Proving Temple's hypothesis for ¹A₁′, ³E′ and ¹E′ in two electrons on four charges 5/4 (centred triangle, R = 1.5 bohr)

Two electrons move in the continuum around fixed point charges: X(2), X(3) and X(4) form an equilateral triangle, at a distance R from X(1) at its centre, where R = 1.5. In atomic units Ĥ = h₁ + h₂ + 1/r₁₂, with h = −∇²/2 − (5/4)/r_X(1) − (5/4)/r_X(2) − (5/4)/r_X(3) − (5/4)/r_X(4). Energies omit the Coulomb energy among the centres, 3·(25/16)/1.5 + 3·(25/16)/2.598 ≈ 4.929. The point group is D3h, with X(1) at (0, 0, 0), X(2) at (1.50, 0, 0), X(3) at (−0.75, 1.30, 0) and X(4) at (−0.75, −1.30, 0). In each of the sectors ¹A₁′ (totally symmetric), ³E′ (transforming like x) and ¹E′, the levels are E₀ ≤ E₁ ≤ …, with each multiplet counted once. How much repulsion must a bound on E₁ keep for Temple's inequality to bound E₀?

Bounds are rounded outwards (lower ones and ρ down, upper ones up). Gaps and widths come from the printed numbers, and the gaps are rounded up.

For a normalized ψ of K symmetrized correlated Gaussians, λ = ⟨Ĥ⟩ is an upper bound and r = (Ĥ − λ)ψ is the residual. If λ < ρ ≤ E₁, then (Ĥ − E₀)(Ĥ − ρ) ≥ 0, which gives Temple's E₀ ≥ λ − ‖r‖²/(ρ − λ). Even with half its kinetic energy, h is certified to stay above −4.2. So with T the electrons' kinetic energy and any s > 0, Ĥ + c ≥ (T + s)/2 for c = 8.4 + s/2. Dividing the product by Ĥ + c discounts the residual's short wavelengths, and gives the weighted bound E₀ ≥ λ − μ(ρ + c)/(ρ − λ) for a certified μ ≥ 2⟨r|(T + s)⁻¹|r⟩. Both norms are rounded up far enough to cover the rounding of λ.

The states of h below −0.56 are counted by the eigenvalues above 1 of its Birman–Schwinger kernel. Expanding that in 1540 Sturmians, with a bound on the rest, shows that eigenvalue number 31 is at most 0.97, so there are only 30: 7×a₁′ + 6×e′ + 4×a₂″ + 3×e″ + a₂′. Gaussian orbitals |i⟩ approximate those, and 2×a₁′ + 2×e′ + e″ more, marked °, allow for correlation. Bounds on their residuals prove h ≥ Σ eᵢ|i⟩⟨i| − 0.56(1 − P), where P projects on all 38. These are the main ones used below, with their radius about the centre of charge, their mean inverse distance from each kind of centre (which shows where they sit) and their e:

orbital | √⟨r²⟩ | ⟨1/r_X(1)⟩ | ⟨1/r_X(2)⟩ | e
1a₁′ | 1.16 | 1.36 | 0.70 | −3.2633
1e′ | 1.73 | 0.69 | 0.77 | −2.3797
2a₁′ | 2.10 | 0.93 | 0.62 | −1.7667
2e′ | 2.4 | 0.51 | 0.51 | −1.4033
3a₁′ | 2.7 | 0.44 | 0.44 | −1.2407
3e′ | 3.5 | 0.39 | 0.37 | −1.0926
4a₁′ | 3.9 | 0.40 | 0.34 | −0.9502
4e′ | 4.4 | 0.30 | 0.30 | −0.7820
7e′° | 3.3 | 0.57 | 0.61 | −0.3849

Without repulsion a configuration has its bare energy, the sum of its e. A state with an electron outside P is only known to lie above −3.2633 − 0.56 = −3.8233, a ceiling on every bound from these orbitals. Bazley's projection restores part of the repulsion: by Cauchy–Schwarz, 1/r₁₂ is at least the operator that is (Q r₁₂ Q)⁻¹ on a set Q of configurations and 0 elsewhere, so that replacement lowers every level. A bound is set either by an eigenvalue of the matrix inside Q or by something left outside. Q starts from the lowest two configurations. Each later step adds the lowest one outside if that holds the bound down, and otherwise the one that gains most at that step. The first few give a certificate: with their bare energies D on a diagonal and a rounded matrix M ≥ Q r₁₂ Q, completing squares in D + M⁻¹ − x leaves as many negative ones as there are eigenvalues below x. That is done with the exact M⁻¹ and shown rounded, without terms under 0.0005, and rounding M and x can leave it a little below the table's row for the same configurations. The conclusions use each table's last row, and not these short certificates. Each table also shows how far below λ the two bounds on E₀ fall with that ρ, rounded up.

¹A₁′ has 9·10/2 (a₁′⊗a₁′) + 8·9/2 (e′⊗e′) + 4·5/2 (a₂″⊗a₂″) + 4·5/2 (e″⊗e″) + 1·2/2 (a₂′⊗a₂′) = 102 configurations. With K = 256 (120 s), λ = −5.73549350, ‖r‖² = 0.0159, s = 2, c = 9.4 and μ = 4.63×10⁻⁷.

added to Q | its bare energy | ρ set by | ρ | ρ − λ | Temple gap | weighted gap
nothing |  | 1a₁′ 2a₁′ | −5.030 | 0.70549350 | 0.0226 | 0.00000287
(1a₁′)² | −3.2633 − 3.2633 = −6.5266 | 1a₁′ 2a₁′ | −5.030 | 0.70549350 | 0.0226 | 0.00000287
1a₁′ 2a₁′ | −3.2633 − 1.7667 = −5.0300 | (1e′)² | −4.760 | 0.97549350 | 0.0163 | 0.00000221
(1e′)² | −2.3797 − 2.3797 = −4.7594 | Q's matrix | −4.514 | 1.22149350 | 0.0131 | 0.00000186
(2a₁′)² | −1.7667 − 1.7667 = −3.5334 | 1a₁′ 3a₁′ | −4.504 | 1.23149350 | 0.0130 | 0.00000185
1a₁′ 3a₁′ | −3.2633 − 1.2407 = −4.5040 | Q's matrix | −4.502 | 1.23349350 | 0.0129 | 0.00000184
1a₁′ 4a₁′ | −3.2633 − 0.9502 = −4.2135 | Q's matrix | −4.492 | 1.24349350 | 0.0128 | 0.00000183
all 102 |  | Q's matrix | −4.438 | 1.29749350 | 0.0123 | 0.00000178

Dropping the repulsion already gives ρ > λ. For the first three, with x = −4.515:

rows of M | rows of M⁻¹, to four decimals | diagonal of D + M⁻¹ − x
1.487  −0.472  0.355 | 0.7408  0.1420  −0.0971 | −1.2708
−0.472  2.110  −0.514 | 0.1420  0.5336  0.1144 | 0.0186
0.355  −0.514  1.956 | −0.0971  0.1144  0.5589 | 0.3145

The quadratic form is about −1.271(v₁ − 0.112v₂ + 0.076v₃)² + 0.322(v₃ + 0.322v₂)² + 0.0011v₂². Outside Q nothing is below 1a₁′ 3a₁′ at −4.5040, so E₁ ≥ −4.515, against the table's −4.514.

³E′ has 9·8 (a₁′⊗e′) + 8·7/2 (e′⊗e′) + 8·1 (e′⊗a₂′) + 4·4 (a₂″⊗e″) + 4·3/2 (e″⊗e″) = 130 configurations. With K = 256 (130 s), λ = −5.1377025, ‖r‖² = 0.0156, s = 2, c = 9.4 and μ = 2.13×10⁻⁶.

added to Q | its bare energy | ρ set by | ρ | ρ − λ | Temple gap | weighted gap
nothing |  | 1a₁′ 2e′ | −4.667 | 0.4707025 | 0.0332 | 0.0000215
1a₁′ 1e′ | −3.2633 − 2.3797 = −5.6430 | 1a₁′ 2e′ | −4.667 | 0.4707025 | 0.0332 | 0.0000215
1a₁′ 2e′ | −3.2633 − 1.4033 = −4.6666 | 1a₁′ 3e′ | −4.356 | 0.7817025 | 0.0200 | 0.0000138
1a₁′ 3e′ | −3.2633 − 1.0926 = −4.3559 | Q's matrix | −4.265 | 0.8727025 | 0.0179 | 0.0000126
1a₁′ 4e′ | −3.2633 − 0.7820 = −4.0453 | Q's matrix | −4.260 | 0.8777025 | 0.0178 | 0.0000125
1a₁′ 7e′° | −3.2633 − 0.3849 = −3.6482 | Q's matrix | −4.255 | 0.8827025 | 0.0177 | 0.0000125
2a₁′ 2e′ | −1.7667 − 1.4033 = −3.1700 | Q's matrix | −4.253 | 0.8847025 | 0.0177 | 0.0000124
all 130 |  | Q's matrix | −4.239 | 0.8987025 | 0.0174 | 0.0000123

Dropping the repulsion already gives ρ > λ. For the first three, with x = −4.266:

rows of M | rows of M⁻¹, to four decimals | diagonal of D + M⁻¹ − x
2.19  −0.01  −0.33 | 0.4632  −0.0004  0.0439 | −0.9138
−0.01  2.49  0.13 | −0.0004  0.4024  −0.0151 | 0.0018
−0.33  0.13  3.48 | 0.0439  −0.0151  0.2921 | 0.2022

The quadratic form is about −0.914(v₁ − 0.048v₃)² + 0.204(v₃ − 0.074v₂)² + 0.0007v₂². Outside Q nothing is below 1e′ 2a₁′ at −4.1464, so E₁ ≥ −4.266, against the table's −4.265.

¹E′ has 9·8 (a₁′⊗e′) + 8·9/2 (e′⊗e′) + 8·1 (e′⊗a₂′) + 4·4 (a₂″⊗e″) + 4·5/2 (e″⊗e″) = 142 configurations. With K = 128 (37 s), λ = −4.959262, ‖r‖² = 0.0624, s = 2, c = 9.4 and μ = 2.23×10⁻⁵.

added to Q | its bare energy | ρ set by | ρ | ρ − λ | Temple gap | weighted gap
nothing |  | (1e′)² | −4.760 | 0.199262 | 0.314 | 0.000520
1a₁′ 1e′ | −3.2633 − 2.3797 = −5.6430 | (1e′)² | −4.760 | 0.199262 | 0.314 | 0.000520
(1e′)² | −2.3797 − 2.3797 = −4.7594 | 1a₁′ 2e′ | −4.667 | 0.292262 | 0.214 | 0.000362
1a₁′ 2e′ | −3.2633 − 1.4033 = −4.6666 | 1a₁′ 3e′ | −4.356 | 0.603262 | 0.104 | 0.000187
1a₁′ 3e′ | −3.2633 − 1.0926 = −4.3559 | Q's matrix | −4.328 | 0.631262 | 0.0989 | 0.000180
2a₁′ 2e′ | −1.7667 − 1.4033 = −3.1700 | Q's matrix | −4.321 | 0.638262 | 0.0978 | 0.000178
1e′ 3e′ | −2.3797 − 1.0926 = −3.4723 | Q's matrix | −4.316 | 0.643262 | 0.0971 | 0.000177
all 142 |  | Q's matrix | −4.296 | 0.663262 | 0.0941 | 0.000172

Dropping the repulsion already gives ρ > λ. For the first three, with x = −4.328:

rows of M | rows of M⁻¹, to four decimals | diagonal of D + M⁻¹ − x
1.678  −0.357  0.069 | 0.6168  0.0976  −0.0032 | −0.6982
−0.357  2.244  −0.356 | 0.0976  0.4717  0.0664 | 0.0403
0.069  −0.356  2.429 | −0.0032  0.0664  0.4215 | 0.0829

The quadratic form is about −0.698(v₁ − 0.140v₂ + 0.005v₃)² + 0.0829(v₃ + 0.795v₂)² + 0.0016v₂². Outside Q nothing is below 1a₁′ 3e′ at −4.3559, so E₁ ≥ −4.3559.

Below, E₀ is enclosed by λ and the smallest gap. Separate Ritz calculations bound E₁ from above. The width of E₀'s enclosure is given relative to the ionization energy (the ion's ground energy, from a separate trial function, less this level's upper bound: −3.262 + 5.735 = 2.473 for ¹A₁′, −3.262 + 5.137 = 1.875 for ³E′, −3.262 + 4.959 = 1.697 for ¹E′).

sector | leading configurations of E₀ → E₁ (uncertified) | E₀ | width | E₁ | E₁ − E₀
¹A₁′ | (1a₁′)² (95%) → 1a₁′ 2a₁′ (79%) | [−5.73549528, −5.73549350] | 0.000072% | [−4.438, −4.390] | [1.297, 1.346]
³E′ | 1a₁′ 1e′ (98%) → 1a₁′ 2e′ (95%) | [−5.1377148, −5.1377025] | 0.00066% | [−4.239, −4.225] | [0.898, 0.913]
¹E′ | 1a₁′ 1e′ (93%) → (1e′)² (47%) | [−4.959434, −4.959262] | 0.010% | [−4.296, −4.282] | [0.663, 0.678]

The second Ritz value of ψ's Gaussians, −4.205 in ³E′ and −4.239 in ¹E′, is above E₁ and would be a false ρ. The lowest triplet is ³E′, as the same methods give ³A₂″ ≥ −4.5541, ³A₁′ ≥ −4.5531, ³A₂′ ≥ −4.3363 and at least −4.0791 in every other sector.